Weighted cluster bounds for the extended Hubbard model of poly(p-phenylene ketone)

An infinite chain of C7H4O units is modelled by one π orbital on each of the sites A, B, C, D, E, F, G (carbon); L (carbonyl oxygen). Each cell's bonds, with the far end's cell offset in brackets, are of four types:
  α: G–L, with t = 2.6
  β: A–B, A–F, C–D, D–E, with t = 2.4
  γ: B–C, E–F, with t = 2.4
  δ: D–G, G–A(1), with t = 2.2
Coordination numbers are 3 for A, D and G, 2 for B, C, E and F, and 1 for L.

  H = Σ_bonds [−t T_ij + V q_i q_j] + Σ_sites [(U/2) q_i² + ε q_i],

with T_ij = Σ_σ (c†_iσ c_jσ + h.c.) and q_i = n_i − 1. Here V = 3 and U = 8; ε = 0 on A, B, C, D, E, F and G; ε = −2.4 on L. Energies are in eV. There are n = 15/16 electrons per site, or 15/2 per cell (the neutral chain has 8 per cell, so it is doped), and e is the ground-state energy per site. How well do clusters of 2 to 8 sites bound e from below?

Bounds are rounded outwards (lower ones down, upper ones up), and levels are rounded down unless marked “about”. Unless stated otherwise, gaps and percentages come from the printed numbers.

Single bonds. Sharing each site's terms equally among its bonds writes H − μ Σ q_i, with μ = −7.8, as a sum of two-site operators h.
  α, 1 per cell (1 = G, 2 = L): h = −2.6 T_12 + 3 q_1 q_2 + (4/3) q_1² + 4 q_2² + 2.6 q_1 + 5.4 q_2. With N = 0 to 4 electrons the lowest levels are 1/3, −4/3 − (1/15)√1522 ≥ −3.9342, −4.6312, 2.8942 and 49/3.
  β, 4 per cell (1 = A, 2 = B): h = −2.4 T_12 + 3 q_1 q_2 + (4/3) q_1² + 2 q_2² + 2.6 q_1 + 3.9 q_2. The levels are −1/6, −19/12 − (17/60)√73 ≥ −4.0042, −4.7981, 2.3230 and 77/6.
  γ, 2 per cell (1 = B, 2 = C): h = −2.4 T_12 + 3 q_1 q_2 + 2(q_1² + q_2²) + 3.9(q_1 + q_2). The levels are −0.8, −4.3, 0.5 − 0.1√2329 ≥ −4.3260, 3.5 and 14.8.
  δ, 2 per cell (1 = D, 2 = G): h = −2.2 T_12 + 3 q_1 q_2 + (4/3)(q_1² + q_2²) + 2.6(q_1 + q_2). The levels are 7/15, −52/15, −4.5699, 26/15 and 163/15.
A cell has ⟨Σ q_i⟩ = −0.5, so e ≥ [−4.6312 + 4 × (−4.7981) + 2 × (−4.326) + 2 × (−4.5699) + 7.8 × 0.5]/8 ≥ −4.7145.

Upper bounds come from trial states. Uncorrelated sites, filled at random so as to minimize just the on-site terms, have energy 13/49. A Hartree–Fock state (local spins up to 0.28, a net spin of 0.03 per site) gives e ≤ −1.7830. Matrix-product states of bond dimension 16, 40 and 100 give e ≤ −1.9348, −1.9909 and −2.0008. A gap is the distance from a lower bound to −2.0008, relative to the energy 13/49 + 2.0008 ≈ 2.2661 gained over the uncorrelated sites.

Anderson's clusters. Averaging a ground state over the lattice's symmetries keeps its energy and gives equivalent terms equal means. The equivalent sites are A ~ D and B ~ C ~ E ~ F. So if a cluster operator h has the same total coefficient, for each type of term, as one cell of H − μ Σ q_i, then 8e + 0.5μ = ⟨h⟩, which is at least the lowest level λ of h over all sectors of particle number and Sᶻ. Each bound has its own best μ, and a cluster's means refer to a mixture of the lowest states of h with the right density. Several clusters (I, II, …) may share h, and then their λ add. In equal sharing, each of them counts once for every symmetric copy that it has per cell. The table gives the lower bound on e when each total is shared equally, and when the shares are optimized. Sites are named by position, so B1 is site B of cell 1.
row | sites | shape | bonds | largest sector | equal weights | optimized | gap | seconds
(a) | A0 B0 C0; D0 G0 L0; A0 B0 F0 | path; path; path | 1β 1γ; 1α 1δ; 2β | 9 | −3.1478 | −3.0152 | 45% | 0.3
(b) | C0 D0 G0 L0; A0 B0 C0 F0; D0 G0 L0 A1 | path; path; star | 1α 1β 1δ; 2β 1γ; 1α 2δ | 36 | −3.0449 | −2.5179 | 23% | 0.8
(c) | B0 C0 D0 G0; D0 G0 L0 A1; C0 D0 E0 G0 | path; star; star | 1β 1γ 1δ; 1α 2δ; 2β 1δ | 36 | −2.8781 | −2.4268 | 19% | 0.8
(d) | B0 C0 D0 G0 L0; C0 D0 E0 G0 A1 | path; tree | 1α 1β 1γ 1δ; 2β 2δ | 100 | −2.7492 | −2.4683 | 21% | 0.8
(e) | B0 C0 D0 E0 G0 L0; C0 D0 E0 G0 L0 A1 | tree; tree | 1α 2β 1γ 1δ; 1α 2β 2δ | 400 | −2.7482 | −2.3240 | 14% | 3
(f) | B0 C0 D0 E0 G0 L0 A1 | tree | 1α 2β 1γ 2δ | 1225 | −2.6252 | −2.2724 | 12% | 2
(g) | B0 C0 D0 E0 F0 G0 L0 A1 | tree | 1α 2β 2γ 2δ | 4900 | −2.4271 | −2.1582 | 6.9% | 10
Optimized, (c) with 4 sites beats every equal-weight row.

Number the sites as listed, from 1. Row (a) has bonds β 12, γ 23 in I, α 23, δ 12 in II and β 12 13 in III. Its optimized weights, at μ = −1.83, round to
  h on I = −4.71 T_12 − 4.8 T_23 + 0.8 q_1² + 12.7 q_2² + 1.65 q_3² + 6.54 q_1 q_2 + 6 q_2 q_3 + 0.64 q_1 + 5.2 q_2 + 1.4 q_3.
  h on II = −2.6 T_23 − 4.4 T_12 + 3.22 q_1² + 4 q_2² + 4 q_3² + 3 q_2 q_3 + 6 q_1 q_2 − 0.57 q_3 + 1.82 q_1 + 1.83 q_2.
  h on III = −4.89(T_12 + T_13)/2 + 3.98 q_1² + 1.65(q_2² + q_3²)/2 + 5.46(q_1 q_2 + q_1 q_3)/2 + 1.2 q_1 + 0.72(q_2 + q_3)/2.
With 0, 1, 2, … electrons the lowest levels are about 20.45, −2.36, −10.240, −10.244, −10.245, 2.59, 34.93 on I; 17.14, 2.39, −6.65, −8.991, −6.46, 5.16, 23.30 on II; 9.17, −0.83, −5.802, −5.802, −5.51, 0.91, 13.01 on III. The proved minima give e ≥ [−10.2450 − 8.9915 − 5.8025 + 1.83 × 0.5]/8 = −3.0155. A separate certificate, not shown, has less rounded coefficients, and its own minima over all particle numbers give −3.0152.

Row (f) has bonds α 56, β 23 34, γ 12, δ 35 57. In its certificate, at μ = −2.62, h is the sum over rows of the coefficient times the average of the operators.
operators | equal share | mean at equal shares (uncertified) | optimized coefficient, rounded
T_ij on β bonds, total −9.6:
  T_23 | 1/2 | 0.74 | −7.09
  T_34 | 1/2 | 1.73 | −2.51
T_ij on δ bonds, total −4.4:
  T_35 | 1/2 | 0.43 | −3.33
  T_57 | 1/2 | 1.01 | −1.07
q_i² on A and D, total 8:
  q_3² | 1/2 | 0.47 | 7.83
  q_7² | 1/2 | 0.33 | 0.17
q_i² on B, C, E and F, total 16:
  q_1² | 1/3 | 0.40 | 2.81
  q_2² | 1/3 | 0.43 | 11.3
  q_4² | 1/3 | 0.43 | 1.89
q_i q_j on β bonds, total 12:
  q_2 q_3 | 1/2 | −0.15 | 7.46
  q_3 q_4 | 1/2 | −0.38 | 4.54
q_i q_j on δ bonds, total 6:
  q_3 q_5 | 1/2 | −0.09 | 4.53
  q_5 q_7 | 1/2 | −0.10 | 1.47
q_i on A and D, total 5.24:
  q_3 | 1/2 | 0.11 | 4.94
  q_7 | 1/2 | −0.26 | 0.3
q_i on B, C, E and F, total 10.48:
  q_1 | 1/3 | 0.04 | 2.88
  q_2 | 1/3 | −0.04 | 5.6
  q_4 | 1/3 | −0.14 | 2
The terms that leave no choice add −2.6 T_56 − 4.8 T_12 + 4 q_5² + 4 q_6² + 3 q_5 q_6 + 6 q_1 q_2 + 0.22 q_6 + 2.62 q_5.
The levels are about 40.44, 13.05, −4.03, −12.73, −17.60, −19.40, −19.489, −19.489, −19.13, −14.84, −9.07, 0.20, 13.22, 39.81, 77.56. The proved minimum gives e ≥ [−19.4889 + 2.62 × 0.5]/8 ≥ −2.2724. Equal weights let ⟨T_34⟩ exceed ⟨T_23⟩ by 0.99, and the optimum brings both to about 1.20.

Reweighting (f) gains 0.3528, or 57% of its gap at equal weights. By the unrounded bounds of separate runs, reweighting only T_ij gives 39% of that gain, only q_i q_j gives 19%, only q_i gives 13% and only q_i² gives 5%. Reweighting all but T_ij gives 75%, all but q_i q_j gives 98%, all but q_i gives 75% and all but q_i² gives 47%.

The gap 0.2716 of (f) splits among the terms of H by the difference of their uncertified means:
term | coefficient per site | mean in the bound | in the best trial state | part of the gap
T_ij on α bonds | −0.325 | 1.4552 | 1.4100 | 0.015
T_ij on β bonds | −1.2 | 1.2029 | 1.0801 | 0.147
T_ij on γ bonds | −0.6 | 1.4455 | 1.3356 | 0.066
q_i² on A and D | 1 | 0.4296 | 0.4111 | −0.019
q_i² on B, C, E and F | 2 | 0.3984 | 0.3825 | −0.032
q_i² on G | 0.5 | 0.4044 | 0.4154 | 0.006
q_i q_j on β bonds | 1.5 | −0.1991 | −0.1645 | 0.052
q_i q_j on γ bonds | 0.75 | −0.2423 | −0.2053 | 0.028
q_i on L | −0.3 | 0.0630 | 0.0479 | 0.005
Four smaller terms, not listed, make up 0.004.

Result: −2.1582 ≤ e ≤ −2.0008 eV, a gap of 6.9%. The lower bound comes from row (g), by a separate certificate that is not shown. The best mean-field energy found, −1.7830, is too high by 0.2178 to 0.3752.